The equation of state of the Hubbard model on a chain with triangles, four-rings and four sites per cell

Spin-½ electrons move on an infinite one-dimensional lattice with sites A, B, C and D in each cell. Each cell's bonds, with the far end's cell offset in brackets, are of four types:
  α: A–B, A–B(1)
  β: B–D, D–B(1)
  γ: C–D
  δ: D–D(1)
Coordination numbers are 2 for A, 4 for B, 1 for C, and 5 for D.

  H = −Σ_bonds t T_ij + Σ_sites U d_i,

with T_ij = Σ_σ (c†_iσ c_jσ + h.c.), n_i = n_i↑ + n_i↓ and d_i = n_i↑ n_i↓. Here t = 1 and U = 2. Let e(n) be the ground-state energy per site at n electrons per site. What do bounds on it prove about the chemical potential, the charge gap at n = 5/4 and phase separation?

Bounds are rounded outwards (lower ones down, upper ones up), and the lines' intercepts down. Percentages come from the printed numbers.

Lower bounds come from Anderson's argument. In a symmetry-averaged state equivalent terms have equal means, so one cell of H − μ Σ n_i has the same mean as any cluster operator h with the same total coefficient for each type of term. That mean is at least the lowest level of h over all particle numbers, or the sum of these if several clusters share h. The coefficients are optimized on the sites C0 D0 B1 D1 (I) and A0 B0 D0 B1 (II), and then on D0 A1 B1 C1 D1 B2 D2, there with T_ij and S_i·S_j allowed on further pairs (S_i the spin at i), in 0.9 s a point. Sites are named by position, so B1 is site B of cell 1. Upper bounds are from matrix-product states of bond dimension up to 56. The gap between the two is given relative to the energy that the upper bound gains over uncorrelated sites, filled at random so as to minimize just the on-site terms.

At n = 5/4, with sites numbered from 1 as listed, the coefficients on four sites, at μ = 1.84, round to
  h on I = −0.69 T_23 − 0.33 T_34 − T_12 − T_24 − 0.01 d_3 + 2 d_1 + 1.92 d_2 + 0.19 d_4 − 0.33 n_3 − 1.84 n_1 − 1.64 n_2 − 0.37 n_4.
  h on II = −2(T_12 + T_14)/2 − 0.98(T_23 + T_34)/2 + 2 d_1 + 2.01(d_2 + d_4)/2 − 0.11 d_3 − 1.84 n_1 − 1.51(n_2 + n_4)/2 + 0.17 n_3.
With 0, 1, 2, … electrons the lowest levels are about 0.00, −3.07, −5.57, −6.61, −7.022, −7.022, −6.985, −5.90, −4.26 on I; 0.00, −2.86, −5.08, −5.638, −5.672, −5.678, −5.679, −4.23, −2.46 on II. The proved minima give e ≥ [−7.0224 − 5.6788 + 1.84 × 5]/4 ≥ −0.876. A separate certificate, not shown, has less rounded coefficients, and its own minima over all particle numbers give −0.874.

The table's other lower bounds, including all those on 7 sites, come from separate certificates that are not shown. Unless stated otherwise, what follows uses the better lower bound in each row. Each certificate holds at every density, as a line of slope μ below e(n).
n | lower bound, 4 sites | lower bound, 7 sites | upper bound | uncorrelated sites | gap | the better bound's line
1/4 | −0.903 | −0.849 | −0.750 | 0 | 13% | −0.428 − 1.685n
1/2 | −1.436 | −1.112 | −0.994 | 0 | 12% | −0.696 − 0.833n
3/4 | −1.408 | −1.232 | −1.058 | 0 | 16% | −1.235 + 0.004n
1 | −1.243 | −1.098 | −0.966 | 0 | 14% | −2.059 + 0.961n
5/4 | −0.874 | −0.742 | −0.567 | 0.500 | 16% | −2.927 + 1.748n
3/2 | −0.151 | −0.104 | −0.019 | 1.000 | 8.3% | −5.396 + 3.528n
7/4 | 0.875 | 0.884 | 0.918 | 1.500 | 5.8% | −6.435 + 4.182n
Exactly, e(0) = 0 and e(2) = 2.

Since e is convex, its slopes on either side of n lie between those of any chords to a lower and a higher density. The best chords give:
  n = 1/4: μ ≥ (−0.849 − 0)/0.25 ≥ −3.40 and μ ≤ (−0.994 + 0.849)/0.25 ≤ −0.58
  n = 1/2: μ ≥ (−1.112 + 0.750)/0.25 ≥ −1.45 and μ ≤ (−1.058 + 1.112)/0.25 ≤ 0.22
  n = 3/4: μ ≥ (−1.232 + 0.994)/0.25 ≥ −0.96 and μ ≤ (−0.966 + 1.232)/0.25 ≤ 1.07
  n = 1: μ ≥ (−1.098 + 1.058)/0.25 ≥ −0.16 and μ ≤ (−0.567 + 1.098)/0.25 ≤ 2.13
  n = 5/4: μ ≥ (−0.742 + 0.966)/0.25 ≥ 0.89 and μ ≤ (−0.019 + 0.742)/0.25 ≤ 2.90
  n = 3/2: μ ≥ (−0.104 + 0.567)/0.25 ≥ 1.85 and μ ≤ (0.918 + 0.104)/0.25 ≤ 4.09
  n = 7/4: μ ≥ (0.884 + 0.019)/0.25 ≥ 3.61 and μ ≤ (2 − 0.884)/0.25 ≤ 4.47
The charge gap at n = 5/4, the jump of the slope, is at most 2.90 − 0.89 = 2.01. Chords cannot show that it is positive.

If two densities coexist, e is linear between them. That rules out these pairs, and any that enclose them:
  0 and 1/2: mixed with weights 1/2 and 1/2, they have energy at least −0.556, but e(1/4) ≤ −0.750;
  1/4 and 1: mixed with weights 2/3 and 1/3, they have energy at least −0.932, but e(1/2) ≤ −0.994;
  1/2 and 5/4: mixed with weights 1/3 and 2/3, they have energy at least −0.866, but e(1) ≤ −0.966;
  3/4 and 3/2: mixed with weights 2/3 and 1/3, they have energy at least −0.856, but e(1) ≤ −0.966;
  5/4 and 7/4: mixed with weights 1/2 and 1/2, they have energy at least 0.071, but e(3/2) ≤ −0.019;
  3/2 and 2: mixed with weights 1/2 and 1/2, they have energy at least 0.948, but e(7/4) ≤ 0.918.

At a given μ the density minimizes e − μn. A line a + sn and a trial value Φ of e − μn then require a + (s − μ)n ≤ Φ.
  At μ = −0.5 the state with n = 1/2 reaches −0.744, so n ≥ (−0.744 + 0.428)/(−1.685 + 0.5) ≥ 0.26 and n ≤ (−0.744 + 2.059)/(0.961 + 0.5) ≤ 0.91.
  At μ = 0.5 the state with n = 1 reaches −1.466, so n ≥ (−1.466 + 0.696)/(−0.833 − 0.5) ≥ 0.57 and n ≤ (−1.466 + 2.927)/(1.748 − 0.5) ≤ 1.18.
  At μ = 2 the state with n = 5/4 reaches −3.067, so n ≥ (−3.067 + 2.059)/(0.961 − 2) ≥ 0.97 and n ≤ (−3.067 + 5.396)/(3.528 − 2) ≤ 1.53.
  At μ = 3 the state with n = 3/2 reaches −4.519, so n ≥ (−4.519 + 2.927)/(1.748 − 3) ≥ 1.27 and n ≤ (−4.519 + 6.435)/(4.182 − 3) ≤ 1.63.